Sums of squares for the gap of a 6-state chain with a matrix-product ground state

On an infinite chain with the states |0⟩, |1⟩, |2⟩, |3⟩, |4⟩, |5⟩, Ω has amplitudes ⋯A(s₁)A(s₂)⋯, where
A(0) = [[0,0,0], [2,0,0], [0,1,0]]
A(1) = [[0,1,0], [0,0,1], [0,0,0]]
A(2) = [[0,0,0], [1,0,0], [0,2,0]]
A(3) = [[0,0,2], [0,0,0], [0,0,0]]
A(4) = [[0,2,0], [0,0,1], [0,0,0]]
A(5) = [[1,0,0], [0,1,0], [0,0,2]]
In H = Σhᵢ, each h projects 2 adjacent sites on the kernel of their density matrix in Ω. Bound the bulk gap Δ.

All bounds are rounded outwards (lower ones down, upper ones up). The percentage width comes from the printed bounds.

The entries of A(s₁)A(s₂) give the 2-site states that occur in Ω:
(1,1): 2|10⟩ + |12⟩ + 4|40⟩ + 2|42⟩ + |55⟩
(1,2): |15⟩ + 2|30⟩ + 4|32⟩ + 2|45⟩ + |51⟩ + 2|54⟩
(1,3): |11⟩ + |14⟩ + 4|35⟩ + 2|41⟩ + 2|44⟩ + 2|53⟩
(2,1): 2|05⟩ + |25⟩ + 2|50⟩ + |52⟩
(2,2): 2|01⟩ + 4|04⟩ + |10⟩ + 2|12⟩ + |21⟩ + 2|24⟩ + |40⟩ + 2|42⟩ + |55⟩
(2,3): 4|03⟩ + 2|15⟩ + 2|23⟩ + 2|45⟩ + |51⟩ + |54⟩
(3,1): 2|00⟩ + |02⟩ + 4|20⟩ + 2|22⟩
(3,2): |05⟩ + 2|25⟩ + 2|50⟩ + 4|52⟩
(3,3): |01⟩ + |04⟩ + 2|21⟩ + 2|24⟩ + 4|55⟩
They span 9 of 36 dimensions. Products of length 2 span all 3×3 matrices and 3 sites have exactly 9 zero-energy states. So on any longer stretch those differ only by their end indices, and Ω is the infinite chain's only one. The range of h, split into the parts P that it does not mix, is the orthogonal complement, spanned by these vectors:
P₁: |13⟩; |31⟩; |33⟩; |34⟩; |43⟩
P₂: |00⟩ − |22⟩; |00⟩ − |20⟩ + |22⟩; |00⟩ − 2|02⟩
P₃: |10⟩ − |21⟩ + |24⟩ − |42⟩; |01⟩ − |04⟩ + |10⟩ − |40⟩ + |42⟩; |01⟩ − |04⟩ − |10⟩ − |21⟩ + |24⟩ + |42⟩; |10⟩ + |12⟩ − |21⟩ − |24⟩ − |40⟩ + |55⟩; |01⟩ − |04⟩ + 2|12⟩ − |42⟩; |01⟩ + |04⟩ − 2|12⟩ − |21⟩ + |40⟩ − |42⟩
P₄: |23⟩ + |30⟩ − |45⟩; |03⟩ − |23⟩ + |30⟩ − |45⟩; |15⟩ − |23⟩ + |51⟩ − |54⟩; |15⟩ + |30⟩ − |51⟩ − |54⟩; |15⟩ − |45⟩ − |51⟩ + |54⟩; |23⟩ − |30⟩ + |32⟩ − |45⟩
P₅: 2|05⟩ − |25⟩ − 2|50⟩ + |52⟩; 3|25⟩ − |50⟩ − |52⟩
P₆: |11⟩ − |14⟩; |41⟩ − |44⟩; |41⟩ − |53⟩; |11⟩ + |14⟩ − |41⟩; |35⟩ − |44⟩ − |53⟩

The transfer map E(X) = ΣA(s)XA(s)ᵀ is [[1,5,4], [5,1,2], [0,5,4]] on X₁₁,X₂₂,X₃₃, [[1,3], [4,2]] on X₁₂,X₂₃ (likewise transposed) and 2 on X₁₃ (likewise transposed). From (x + 2)²(x − 2)²(x − 5)²(x³ − 6x² − 26x + 6) = 0 its top eigenvalue is λ = 8.859, with left eigenvector L = diag(1, 1.572, 1.470) and right R = diag(1, 0.8620, 0.8871). The next in modulus is 5, so the correlation length is 1.75.

One site has density matrix [[0.233,0,0.175,0,0,0], [0,0.070,0,0,0.096,0], [0.175,0,0.205,0,0,0], [0,0,0,0.109,0,0], [0,0.096,0,0,0.149,0], [0,0,0,0,0,0.234]]. A single mode Σₓe^(ikx)(Oₓ − ⟨O⟩)Ω is orthogonal to Ω, so Δ is at most its energy f/S, where f and S are the Fourier sums over all x of ⟨O₀†HOₓ⟩ and of the connected Cₓ = ⟨O₀†Oₓ⟩. Cₓ and S come from unrounded values. The 9 best distinct bounds from the |s⟩⟨t|, with k the best multiple of π/2 or π/3 for each O:
O | ⟨O⟩ | C₀, C₁, C₂ | f | k | S | Δ ≤
|0⟩⟨5| | 0 | 0.234, 0.0307, 0.0169 | 0.267 − 0.0459 cos k | 0 | 0.373 | 0.593
|2⟩⟨5| | 0 | 0.234, 0.0408, 0.0210 | 0.2539 − 0.01148 cos k | 0 | 0.4134 | 0.587
|3⟩⟨3| | 0.109 | 0.0975, −0.0120, −0.0120 | 0.07580 − 0.01318 cos k | 2π/3 | 0.1295 | 0.637
|4⟩⟨3| | 0 | 0.109, 0, 0.0112 | 0.10884 − 0.0076047 cos k | 0 | 0.15127 | 0.670
|5⟩⟨1| | 0 | 0.0696, 0.0127, 0.00675 | 0.060352 − 0.0072616 cos k | 0 | 0.12640 | 0.421
|5⟩⟨2| | 0 | 0.205, 0.0408, 0.0210 | 0.2124 − 0.03333 cos k | 0 | 0.3847 | 0.466
|5⟩⟨3| | 0 | 0.109, 0.0247, 0.00558 | 0.06737 + 0.01276 cos k | 0 | 0.1733 | 0.463
|5⟩⟨4| | 0 | 0.149, 0.0217, 0.0120 | 0.1326 − 0.01644 cos k | 0 | 0.2481 | 0.469
|5⟩⟨5| | 0.234 | 0.179, 0.0263, 0.00389 | 0.1855 − 0.03939 cos k | 0 | 0.2379 | 0.615
Optimizing a plane wave of one tensor B that replaces the A's on 1, 2 sites (45, 270 parameters, 0.3 s) gives Δ ≤ 0.0910, 0.0837 at k = 0.

Lower bounds. Let εₘ be the least nonzero level of m consecutive terms with open ends. Terms more than 1 apart commute, so their products are ≥ 0, and ‖h‖ ≤ 1. Squaring the block and adding its translates, as Knabe did, then gives Δ ≥ (mεₘ − 1)/(m − 1), which no length below makes positive. More flexibly, a semidefinite program makes Σᵢⱼhᵢhⱼ/(m − |i − j|) − γΣhᵢ/m + Y⊗1 − 1⊗Y ≥ 0 on the block, where Y acts on the excited states of m − 1 terms, within each class of strings that they connect. Over all translates Y cancels and only distant products are missing, so H² ≥ γH and Δ ≥ γ.
m | largest matrix | εₘ ≥ | unknowns in Y | γ | seconds
2 | 42 | 0.0585 | 71 | fails (≈ −0.51) | 0.1
3 | 224 | 0.0838 | 3092 | 0.0407 | 14

What mattered at m = 3. Each version of that inequality is limited by a worst block state (uncertified), whose products at distance 0, 1, … add up to about the best γ, in units of its energy. With Y = 0 it has 7, 52, 41% of its energy on successive terms, whereas Y forces equal shares.
version | % of its energy in the leading parts of h | products by distance | γ
Y = 0 | P₃: 49, P₆: 24, P₄: 14, P₅: 10, the rest: 3 | 1.000, −1.388, 0.050 | none
no products beyond distance 1 | P₃: 36, P₂: 23, P₅: 20, P₄: 18, the rest: 3 | 1.000, −1.207 | none
full | P₄: 36, P₃: 19, P₅: 17, P₆: 11, the rest: 17 | 1.0000, −1.0085, 0.0493 | 0.0407
The best trial state puts ≈0, 63, 18, 6, 13, <1% of its energy in P₁, P₂, P₃, P₄, P₅, P₆.

So 0.0407 ≤ Δ ≤ 0.0837, a width of 51% of the upper bound. A ring of 5 sites has gap 0.0776 (uncertified).